Raising a lower bound with batches of operators: one C–H σ bond and two C–N σ bonds of diaziridine with its C–H5 bond stretched to 1.70 Å

Diaziridine (CH₄N₂, SMILES C1NN1, with its heavy atoms numbered from the left), with its C–H5 bond stretched from 1.09 to 1.70 Å. Bond lengths in Å: C–N2, C–N3 1.43. We keep 6 electrons in 6 localized RHF/def2-SVP orbitals, and freeze the other 18. Filled in the mean field: 1 = σ(C–N3), 2 = σ(C–N2), 3 = σ(C–H5). Empty: 4 = σ*(C–H5), 5 = σ*(C–N2), 6 = σ*(C–N3).

Let a_p and b_p remove an up and a down electron from orbital p, and E_pq = a_p†a_q + b_p†b_q. Then H = Σ h_pq E_pq + ½ Σ (pq|rs) (E_pq E_rs − δ_qr E_ps) is defined by these rounded integrals, with h_pq = h_qp and (pq|rs) = (qp|rs) = (rs|pq). Any others are set to zero. That can drop small repulsion integrals. With that and the rounding, this H is only a model of the active space. Energies are in millihartree.
h11 = −3012, h22 = −3003, h33 = −2338, h44 = −2097, h55 = −2133, h66 = −2142, h12 = −215, h13 = −72, h14 = −11, h15 = −64, h16 = −186, h23 = −73, h24 = −3, h25 = −193, h26 = −66, h34 = −405, h35 = −40, h36 = −42, h45 = −16, h46 = −24, h56 = 10
(11|11) = 729, (11|22) = 417, (11|33) = 336, (11|44) = 371, (11|55) = 436, (11|66) = 653, (22|22) = 726, (22|33) = 336, (22|44) = 369, (22|55) = 651, (22|66) = 436, (33|33) = 527, (33|44) = 514, (33|55) = 356, (33|66) = 358, (44|44) = 539, (44|55) = 396, (44|66) = 398, (55|55) = 644, (55|66) = 462, (66|66) = 645
(12|12) = 12, (14|14) = 13, (15|15) = 14, (16|16) = 165, (24|24) = 15, (25|25) = 165, (26|26) = 15, (34|34) = 159, (35|35) = 17, (36|36) = 17, (45|45) = 23, (46|46) = 22, (56|56) = 21
(11|12) = 21, (11|15) = 34, (11|16) = −44, (11|25) = 58, (11|26) = 16, (11|34) = 106, (11|36) = 30, (11|45) = −19, (11|46) = 19, (11|56) = 25, (22|12) = 21, (22|15) = 15, (22|16) = 58, (22|24) = −13, (22|25) = −41, (22|26) = 34, (22|34) = 107, (22|35) = 32, (22|45) = 17, (22|46) = −15, (22|56) = 26, (33|13) = 14, (33|14) = 20, (33|16) = 68, (33|23) = 13, (33|24) = 24, (33|25) = 70, (44|13) = 12, (44|14) = 18, (44|16) = 78, (44|24) = 20, (44|25) = 80, (44|34) = 13, (55|12) = 16, (55|15) = 12, (55|16) = 76, (55|24) = −12, (55|25) = −16, (55|26) = 24, (55|34) = 121, (55|35) = 21, (55|46) = −14, (55|56) = 23, (66|12) = 16, (66|15) = 25, (66|16) = −16, (66|25) = 76, (66|26) = 13, (66|34) = 121, (66|36) = 20, (66|45) = −18, (66|56) = 23
(12|56) = 13, (13|16) = 12, (13|46) = 12, (14|16) = 13, (14|46) = 14, (15|26) = 12, (15|56) = 16, (16|25) = 48, (16|34) = 40, (23|25) = 15, (23|34) = 13, (23|45) = 12, (24|25) = 16, (24|45) = 13, (25|34) = 40, (25|45) = −13, (26|56) = 16, (35|45) = 18, (36|46) = 17

E₀ is the lowest energy of this finite-basis H for 6 electrons with total spin 0. ⟨H⟩ is linear in the moments γ_pq = ⟨E_pq⟩ and Γ(pq|rs) = ⟨E_pq E_rs⟩ − δ_qr γ_ps, the spin-free one- and two-electron reduced density matrices (RDMs). As H is real, we can take the state to be real, with γ_pq = γ_qp and Γ(pq|rs) = Γ(rs|pq) = Γ(qp|sr). Minimizing ⟨H⟩ over all values of the moments that meet a chosen set of necessary conditions is a semidefinite program, and gives a lower bound (the variational 2-RDM method, or bootstrap).

Our operators are the excitations E_pq, the triplet excitations M_pq = √6 b_p†a_q, the singlet pairs S_pq = b_q a_p + b_p a_q, the triplet pairs T_pq = √6 a_q a_p, the hole pairs S† and T†, and c_p = √2 a_p and c†. The square roots only clear fractions. Averaging a state over all directions of its spin leaves γ and Γ unchanged, so we always do so, for trial states too. Then γ and Γ determine the averages of our operators' products.

The N-representability conditions that we impose are:
- Sum rules, two for the number of electrons and one for the total spin: Σ γ_pp = 6, Σ_r Γ(pq|rr) = 5γ_pq and Σ_r Γ(pr|rq) = −γ_pq.
- Box bounds: 0 ≤ γ_pp ≤ 2, 0 ≤ Γ(pp|qq) ≤ 4, and any other γ is within ±1 and Γ within ±2.
- ⟨A†A⟩ ≥ 0 for each single operator A above.
- The square O†O has ⟨O†O⟩ ≥ 0 for every real combination O of the operators in a chosen basis, so that their moment matrix ⟨A†B⟩ is positive semidefinite. It has a block for each type of operator, and the constant 1 counts as type E. Complete blocks give the P (S, T), Q (S†, T†) and G (E, M) conditions.

This H is small enough to diagonalize, so we do that first. To make a trial state, we take the main kets of the exact lowest state, and optimize and round their amplitudes. This trial state, which we don't normalize, gives an upper bound. In its kets, pq creates the singlet pair a_p†b_q† + a_q†b_p†, and pp creates a_p†b_p†.
ψ = 500|11 22 33⟩ − 104|11 22 44⟩ − 46|11 33 55⟩ − 46|22 33 66⟩ − 16|14 22 33⟩ + 10|11 44 55⟩ − 10|16 22 34⟩ + 10|22 44 66⟩ − 9|11 22 34⟩ − 9|11 24 33⟩ − 9|11 25 34⟩ − 7|11 22 35⟩ − 6|11 23 44⟩ − 6|11 25 33⟩ + 6|12 33 56⟩ − 6|16 22 33⟩ − 5|11 33 45⟩ − 5|12 33 55⟩ − 5|12 33 66⟩ − 5|16 25 33⟩ − 4|11 22 36⟩ − 4|11 33 44⟩ + 4|33 55 66⟩ − 3|11 22 55⟩ − 3|11 22 66⟩ + 3|11 33 56⟩ − 3|11 33 66⟩ − 3|13 22 44⟩ − 3|22 33 46⟩ − 3|22 33 55⟩ + 3|22 33 56⟩ + 2|11 25 44⟩ − 2|14 22 36⟩ + 2|14 33 55⟩ + 2|16 22 44⟩ + 2|16 25 44⟩ − 2|22 33 44⟩ + 2|22 34 66⟩ + |11 26 34⟩ + |11 34 55⟩ − |12 44 56⟩ + |16 33 55⟩ + |16 34 55⟩ + |25 33 66⟩ + |25 34 66⟩
Its energy is U ≈ −10469.892, and its correlation energy, counted from its first ket, is 78. The orbitals hold 1.98, 1.98, 1.91, 0.09, 0.02 and 0.02 electrons. By the gap we mean U minus the lower bound, and by a gain or loss a rise or fall of the lower bound. We also solve with complete blocks beforehand, and use that bound and E₀ to judge our progress and decide when to stop.

We start from the 111 operators that come nearest to annihilating ψ, and add 6 by a quick search that, after each solve, takes the candidate with the highest estimated gain per operator. That gives this basis:
Block E: all but the constant, E11, E22, E33, E41, E42, E43, E51, E53 and E63
Block M: all but M41, M42, M43, M51, M52, M53, M61, M62 and M63
Block S: all but S11, S12, S13, S22 and S23
Block S†: all but S45†, S46†, S56† and S66†
Block T: all but T12, T13 and T23
Block T†: all but T45†, T46† and T56†
Block c: c4, c5, c6
Block c†: c1†, c2†, c3†
The bound is then −10550.7.

For a large molecule, one solve for each operator is too slow, so here we add batches of up to 6. A candidate is an operator or small group that would give its block a negative eigenvalue at the minimizer, and its square is that of the lowest eigenvector. In each round we shortlist up to 80 candidates, by cheap estimates that use ψ. Choices are made before rounding, and ties or very near ties are broken arbitrarily. Gains, losses and computed bounds follow from the rounded gaps, so a very small gain or loss shows as zero. Moments, matrix entries, weights and other diagnostics are each rounded from unrounded values, so they can disagree in the last digits, or show as zero when small. Numbers are computed in floating point unless they are called proved. Proved bounds are rounded outwards, and the windows between them come from the printed numbers, as do percentages. By the minimizer we mean the optimal moments, taken near their analytic centre if they aren't unique.

If a square averages to −v at the minimizer, forcing it up to zero should raise the bound by about kv²/2, where k is its stiffness. A new operator often gains more than that, since it allows other squares too. One extra solve gives the stiffness of every square: 1/k = gᵀ(∇²Φ)⁻¹g, where g is the gradient of that average with respect to the independent moments, and Φ = −μ Σ log det is the interior-point solver's barrier, summed over the blocks and scalar inequalities, at the central path's point with μ = gap/200.

Candidates can overlap, if they push the minimizer the same way. With C_ij = g_iᵀ(∇²Φ)⁻¹g_j, the overlap of two is C_ij/√(C_ii C_jj), and a batch's joint estimate is the maximum of w·v − wᵀCw/2 over weights w ≥ 0. We fill batches in several ways: by violation per operator, by estimate per operator, by whatever adds most to the joint estimate per operator, and by estimate within each of the two most promising blocks, if that gives a full batch that is new. To offset the factors √6, we divide the violations in blocks M, T and T† by 3 before comparing them. We then solve again for each batch and keep the best. The gains of single candidates and pairs are shown only for comparison, and the pairs are mostly those with the lowest and highest overlaps.

The dual solution is a certificate: it writes ⟨H⟩ as the bound plus nonnegative terms, such as weighted squares. A term's slack is its value in ψ, so the slacks add up to the gap and show where the bound, or ψ, falls short. In a tight certificate, an operator's square can therefore have a large weight only if the operator nearly annihilates ψ. A certificate's split into squares isn't unique, so squares that we quote in different places can come from different splits.

Round 1. The gap is 80.8.
Slack in each block or other part of the certificate, leaving out any that rounds to zero: E 57, M 3, S 7, S† 10, T 1, T† 3.
The off-diagonal moments that lower the minimizer's energy most, relative to ψ, are Γ(16|33) = −0.40 (−0.04 in ψ; coefficient 136 in ⟨H⟩, counting every term with this moment), Γ(16|22) = −0.38 (−0.04 in ψ; coefficient 116 in ⟨H⟩), Γ(25|34) = −0.48 (−0.07 in ψ; coefficient 80 in ⟨H⟩) and Γ(16|16) = −0.37 (−0.18 in ψ; coefficient 165 in ⟨H⟩).
The candidates in any of the batches:
add | lowest eigenvector of the enlarged matrix | eigenvalue −v | eigenvector's square in ψ | k | kv²/2 | gain
1 | 0.8 E16 + 0.3 E14 + 0.2 E61 + 0.3 + … | −0.063 | 0.087 | 970 | 1.9 | 6.1
E11 | 0.8 E16 + 0.4 E14 + 0.2 E61 + 0.1 E11 + … | −0.056 | 0.079 | 1100 | 1.7 | 5.4
E22 | 0.8 E16 + 0.3 E14 + 0.2 E61 + 0.1 E22 + … | −0.067 | 0.10 | 750 | 1.7 | 5.9
E33 | 0.8 E16 + 0.3 E14 + 0.2 E61 + 0.1 E33 + … | −0.080 | 0.11 | 540 | 1.7 | 6.6
E43 | 0.6 E25 + 0.6 E34 + 0.4 E16 + 0.4 E43 + … | −0.29 | 0.12 | 680 | 29 | 31.8
E51 | 0.8 E26 + 0.4 E56 + 0.3 E15 + 0.2 E51 + … | −0.038 | 0.054 | 440 | 0.3 | 2.2
S11 | 0.8 S66 + 0.4 S46 + 0.3 S16 + 0.2 S11 + … | −0.13 | 0.071 | 410 | 3.5 | 8.6
S12 | 0.8 S56 + 0.3 S26 − 0.2 S46 + 0.2 S12 + … | −0.066 | 0.062 | 25 | 0.1 | 1.5
S22 | 0.9 S55 + 0.3 S45 + 0.2 S66 + 0.1 S22 + … | −0.054 | 0.014 | 900 | 1.3 | 2.9
S23 | 0.9 S45 + 0.3 S23 − 0.1 S44 + 0.1 S56 + … | −0.11 | 0.10 | 0.92 | <0.1 | 0.1
S45† | 0.8 S23† + 0.4 S22† + 0.3 S45† − 0.2 S12† + … | −0.15 | 0.11 | 0.93 | <0.1 | 1.4
S46† | 0.7 S13† + 0.5 S11† − 0.3 S14† + 0.3 S46† + … | −0.12 | 0.12 | 1.5 | <0.1 | 1.9
S56† | 0.9 S12† − 0.3 S15† + 0.2 S56† − 0.1 S33† + … | −0.067 | 0.054 | 230 | 0.5 | 2.5
S66† | 0.8 S11† − 0.4 S16† + 0.2 S66† + 0.1 S22† + … | −0.18 | 0.068 | 520 | 8.4 | 16.2
Some pairs of them:
one | other | overlap | gain from both
1 | E11 | 0.99 | 9.9
E22 | S23 | 0.00 | 6.1
E51 | S12 | −0.48 | 2.8
S23 | S45† | 0.97 | 1.7
The batches:
filled by | candidates | sum of estimates | joint estimate | gain
most violated | E43; S66†; S45†; S11; S46†; S23 | 40.9 | 43 | 61.0
highest estimates | E43; S66†; S11; 1; E33; E22 | 46.2 | 44 | 63.3
best joint estimate | E43; S66†; S22; E51; S56†; S12 | 39.6 | 50 | 57.5
block E only | E43; 1; E33; E22; E11; E51 | 36.3 | 34 | 51.8
We keep the constant, E22, E33, E43, S11 and S66†. The sum E22 + E55 counts the electrons in σ(C–N2) and σ*(C–N2) together, and that number fluctuates much less than its parts: its variance is 0.0026 in ψ, against 0.039 for E22 alone. The new certificate has E22 in the square of E55 + 0.98 E22 + 0.57 E44 − 3.06 + …, with weight 247.

Round 2. The gap is 17.54.
Terms with most slack, taking at most one from each block: the square of E25 − 0.95 E15 + 0.77 E16 − 0.9 + … with weight 68 has 2.8; the square of M22 + 0.53 M55 + 0.41 M44 + 0.32 M33 + … with weight 133 has 1.2.
The candidates in any of the batches:
add | eigenvector | −v | in ψ | k | kv²/2 | gain
E41 | 0.5 E16 − 0.5 E25 − 0.4 E21 + 0.08 E41 + … | −0.010 | 0.010 | 150 | 0.01 | 2.97
E42 | 0.7 E25 − 0.4 E12 − 0.4 E16 + 0.1 E42 + … | −0.028 | 0.020 | 320 | 0.13 | 3.57
M41 | 0.6 M11 − 0.5 M44 − 0.3 M26 − 0.1 M41 + … | −0.041 | 0.033 | 16 | 0.01 | 1.71
M42, M52, M61 | 0.7 M25 + 0.5 M16 + 0.3 M24 − 0.1 M52 + … | −0.20 | 0.069 | 7.2 | 0.14 | 6.19
M51 | 0.8 M26 − 0.3 M24 + 0.2 M35 − 0.09 M51 + … | −0.021 | 0.034 | 14 | <0.01 | 0.16
M52 | 0.6 M25 + 0.5 M24 + 0.5 M16 − 0.2 M52 + … | −0.10 | 0.067 | 6.5 | 0.03 | 2.66
M61 | 0.7 M25 + 0.6 M16 + 0.3 M14 − 0.1 M61 + … | −0.069 | 0.065 | 8.7 | 0.02 | 1.53
M62 | 0.9 M15 + 0.3 M24 − 0.2 M14 − 0.07 M62 + … | −0.018 | 0.021 | 76 | 0.01 | 0.14
M63 | 0.5 M66 + 0.4 M46 − 0.3 M33 + 0.03 M63 + … | −0.0037 | 0.016 | 98 | <0.01 | 0.04
S12 | 0.9 S56 − 0.3 S46 − 0.2 S45 + 0.2 S12 + … | −0.056 | 0.040 | 8.3 | 0.01 | 1.93
S22 | 0.7 S55 + 0.6 S45 + 0.2 S44 + 0.1 S22 + … | −0.051 | 0.016 | 1100 | 1.4 | 2.22
S45† | 0.9 S22† − 0.2 S15† − 0.2 S12† + 0.2 S45† + … | −0.062 | 0.042 | 3.7 | 0.01 | 2.51
S56† | S12† + 0.2 S56† − 0.1 S11† − 0.1 S23† + … | −0.048 | 0.029 | 130 | 0.15 | 2.29
T46† | 0.9 T16† + 0.3 T26† − 0.2 T34† − 0.08 T46† + … | −0.023 | 0.013 | 240 | 0.06 | 1.35
Some pairs of them:
one | other | overlap | gain from both
E42 | M52 | 0.89 | 5.26
M51 | S12 | 0.95 | 1.95
M62 | T46† | −0.66 | 1.51
M63 | T46† | −0.87 | 1.50
The batches:
filled by | candidates | sum of estimates | joint estimate | gain
most violated | S45†; S12; S22; S56†; M52; E42 | 1.73 | 1.6 | 7.28
highest estimates | S22; S56†; E42; T46†; M52; M61 | 1.79 | 1.6 | 9.86
best joint estimate | S22; S56†; T46†; M63; M62; E41 | 1.63 | 2.4 | 7.24
block M only | M42, M52, M61; M41; M62; M51 | 0.16 | 0.22 | 8.54
We keep E42, M52, M61, S22, S56† and T46†.

Round 3. The gap is 7.68.
Off the diagonal, the energy is lowered most by Γ(22|35) = −0.15 (−0.05 in ψ; coefficient 64 in ⟨H⟩), Γ(25|25) = −0.202 (−0.182 in ψ; coefficient 165 in ⟨H⟩) and Γ(16|16) = −0.195 (−0.182 in ψ; coefficient 165 in ⟨H⟩).
The candidates in any of the batches:
add | eigenvector | −v | in ψ | k | kv²/2 | gain
E41 | 0.7 E25 − 0.5 E16 + 0.3 E15 − 0.08 E41 + … | −0.012 | 0.010 | 1200 | 0.09 | 1.51
E51 | 0.4 E34 + 0.4 E14 + 0.4 E25 − 0.05 E51 + … | −0.0044 | 0.0081 | 8300 | 0.08 | 0.44
M41 | 0.7 M16 − 0.4 M44 − 0.3 M25 − 0.08 M41 + … | −0.024 | 0.015 | 140 | 0.04 | 0.69
M42 | 0.5 M22 − 0.5 M15 − 0.4 M44 − 0.06 M42 + … | −0.012 | 0.011 | 1700 | 0.12 | 0.41
M43 | 0.7 M34 + 0.6 M16 − 0.2 M36 − 0.2 M43 + … | −0.033 | 0.0080 | 11 | 0.01 | 0.21
M53 | 0.6 M55 − 0.5 M33 − 0.4 M16 + 0.06 M53 + … | −0.015 | 0.013 | 440 | 0.05 | 0.50
M62 | 0.6 M16 − 0.3 M15 − 0.3 M35 + 0.03 M62 + … | −0.0035 | 0.0087 | 3400 | 0.02 | 0.08
M63 | 0.6 M14 − 0.5 M66 + 0.3 M33 − 0.05 M63 + … | −0.0090 | 0.015 | 1500 | 0.06 | 0.15
S12 | 0.6 S45 − 0.5 S56 + 0.3 S55 − 0.09 S12 + … | −0.014 | 0.010 | 2400 | 0.24 | 0.30
S13 | 0.8 S46 + 0.2 S16 − 0.2 S44 + 0.08 S13 + … | −0.010 | 0.010 | 23 | <0.01 | 0.08
S45† | 0.6 S12† + 0.5 S11† − 0.3 S22† − 0.1 S45† + … | −0.016 | 0.013 | 15 | <0.01 | 0.31
S46† | 0.8 S11† + 0.5 S13† − 0.3 S16† + 0.1 S46† + … | −0.018 | 0.010 | 1600 | 0.26 | 0.82
T23 | 0.9 T25 − 0.3 T34 + 0.2 T26 + 0.05 T23 + … | −0.0084 | 0.0075 | 5500 | 0.19 | 0.29
Some pairs of them:
one | other | overlap | gain from both
M41 | S12 | 0.08 | 0.90
M41 | S45† | 0.96 | 0.93
M43 | S45† | −0.93 | 0.60
S13 | S45† | 0.98 | 0.42
The batches:
filled by | candidates | sum of estimates | joint estimate | gain
most violated | S46†; S45†; S12; E41; M43; S13 | 0.60 | 0.52 | 2.03
highest estimates | S46†; S12; T23; M42; E41; E51 | 0.98 | 0.77 | 2.69
best joint estimate | S46†; T23; S12; M42; E51; M53 | 0.94 | 0.78 | 2.11
block M only | M42; M63; M53; M41; M62; M43 | 0.30 | 0.53 | 1.98
We keep E41, E51, M42, S12, S46† and T23.

Round 4. The gap is 4.99.
Off the diagonal, the energy is lowered most by Γ(22|35) = −0.10 (−0.05 in ψ; coefficient 64 in ⟨H⟩), Γ(11|36) = −0.07 (−0.03 in ψ; coefficient 60 in ⟨H⟩), γ34 = −0.0243 (−0.0271 in ψ; coefficient −810 in ⟨H⟩) and Γ(25|25) = −0.195 (−0.182 in ψ; coefficient 165 in ⟨H⟩).
The candidates in any of the batches:
add | eigenvector | −v | in ψ | k | kv²/2 | gain
E53 | 0.5 E35 + 0.3 E22 − 0.3 E44 + 0.04 E53 + … | −0.0031 | 0.0046 | 14000 | 0.07 | 0.44
M41 | 0.6 M44 − 0.4 M11 + 0.3 M24 + 0.05 M41 + … | −0.0081 | 0.0055 | 2100 | 0.07 | 0.20
M43 | 0.7 M34 + 0.4 M25 + 0.3 M16 − 0.2 M43 + … | −0.029 | 0.0053 | 220 | 0.09 | 0.19
M51 | 0.6 M26 + 0.4 M44 − 0.4 M33 − 0.03 M51 + … | −0.0034 | 0.010 | 1200 | 0.01 | 0.04
M53 | 0.5 M24 + 0.5 M33 + 0.4 M35 − 0.05 M53 + … | −0.011 | 0.010 | 1100 | 0.07 | 0.25
M62 | 0.6 M15 + 0.4 M44 − 0.4 M33 − 0.024 M62 + … | −0.0027 | 0.010 | 1700 | 0.01 | 0.04
M63 | 0.4 M66 − 0.4 M14 − 0.4 M33 + 0.04 M63 + … | −0.0081 | 0.0082 | 2500 | 0.08 | 0.17
S13 | 0.7 S46 − 0.5 S66 − 0.3 S44 + 0.06 S13 + … | −0.0031 | 0.0034 | 3400 | 0.02 | 0.03
S23 | 0.8 S45 + 0.3 S16 − 0.3 S44 + 0.06 S23 + … | −0.0039 | 0.0043 | 2900 | 0.02 | 0.04
S45† | 0.6 S23† + 0.5 S11† + 0.4 S22† + 0.06 S45† + … | −0.0043 | 0.0042 | 3700 | 0.03 | 0.09
T13 | 0.7 T34 − 0.6 T16 − 0.2 T15 − 0.04 T13 + … | −0.0069 | 0.0036 | 9900 | 0.24 | 0.33
T45† | 0.7 T34† − 0.7 T25† − 0.2 T15† + 0.04 T45† + … | −0.0063 | 0.0030 | 11000 | 0.22 | 0.32
Some pairs of them:
one | other | overlap | gain from both
M63 | S45† | 0.04 | 0.27
S13 | S23 | −0.15 | 0.08
S23 | S45† | 0.48 | 0.11
T13 | T45† | 0.58 | 0.39
The batches:
filled by | candidates | sum of estimates | joint estimate | gain
most violated | M43; S45†; S23; M53; E53; S13 | 0.30 | 0.18 | 0.92
highest estimates | T13; T45†; M43; M63; E53; M41 | 0.77 | 0.51 | 1.09
best joint estimate | T13; M43; T45†; M63; M41; E53 | 0.77 | 0.51 | 1.09
block M only | M43; M63; M41; M53; M51; M62 | 0.33 | 0.26 | 0.94
We keep E53, M41, M43, M63, T13 and T45†.

With 24 operators added, the bound is −10473.79 and the gap is 3.90. We stop here, because little is left to gain in this way.

To judge what completing one block would gain, we can add up kv²/2 over the negative eigenvectors that it would have at the last minimizer:
block | lowest eigenvalue | Σ kv²/2 | gain
E | −0.0011 | 0.01 | 0.10
M | −0.0077 | 0.04 | 0.18
S | −0.0015 | 0.01 | 0.02
S† | −0.0020 | 0.03 | 0.06
T | −0.000013 | <0.01 | 0.00
T† | −0.000031 | <0.01 | 0.00
Completing every block, which gives all of P, Q and G, would leave a gap of 3.53. Adding the T1 and T2 conditions as well, ⟨O†O + OO†⟩ ≥ 0 for every cubic O, would leave 0.632.

The sum-of-squares certificate for the conditions that we chose, rounded to rational numbers and verified in exact arithmetic, proves E₀ ≥ −10473.80. These are some of its main squares:
weight | operator | slack
451 | E25 − 0.15 E55 − 0.13 E22 + 0.26 + … | 0.25
438 | E16 + 0.13 E55 + 0.1 E22 − 0.38 + … | 0.22
267 | E22 + 0.99 E55 + 0.45 E33 − 2.9 + … | 0.26
217 | E34 − 0.38 E44 − 0.35 E33 + 0.73 + … | 0.30
137 | E44 + E33 − 0.24 E56 − 2 + … | 0.37
37 | S33† − 0.25 S34† + 0.21 S44† + 0.09 S23† + … | 0.12
The sum E22 + E55 counts the electrons in σ(C–N2) and σ*(C–N2) together, and that number fluctuates much less than its parts: its variance is 0.0026 in ψ, against 0.038 for E55 alone.
Since E16 takes an electron from the nearly empty σ*(C–N3), it nearly annihilates ψ, and its square averages to only 0.022 there.
The sum E33 + E44 counts the electrons in σ(C–H5) and σ*(C–H5) together, and that number fluctuates much less than its parts: its variance is 0.0042 in ψ, against 0.16 for E44 alone.

With the trial state, we have proved −10473.80 ≤ E₀ ≤ −10469.89, a window of 3.91, or 5.0% of ψ's correlation energy. Our earlier diagonalization gave E₀ ≈ −10470.45, so the lower bound is off by 3.35 and the upper by 0.56.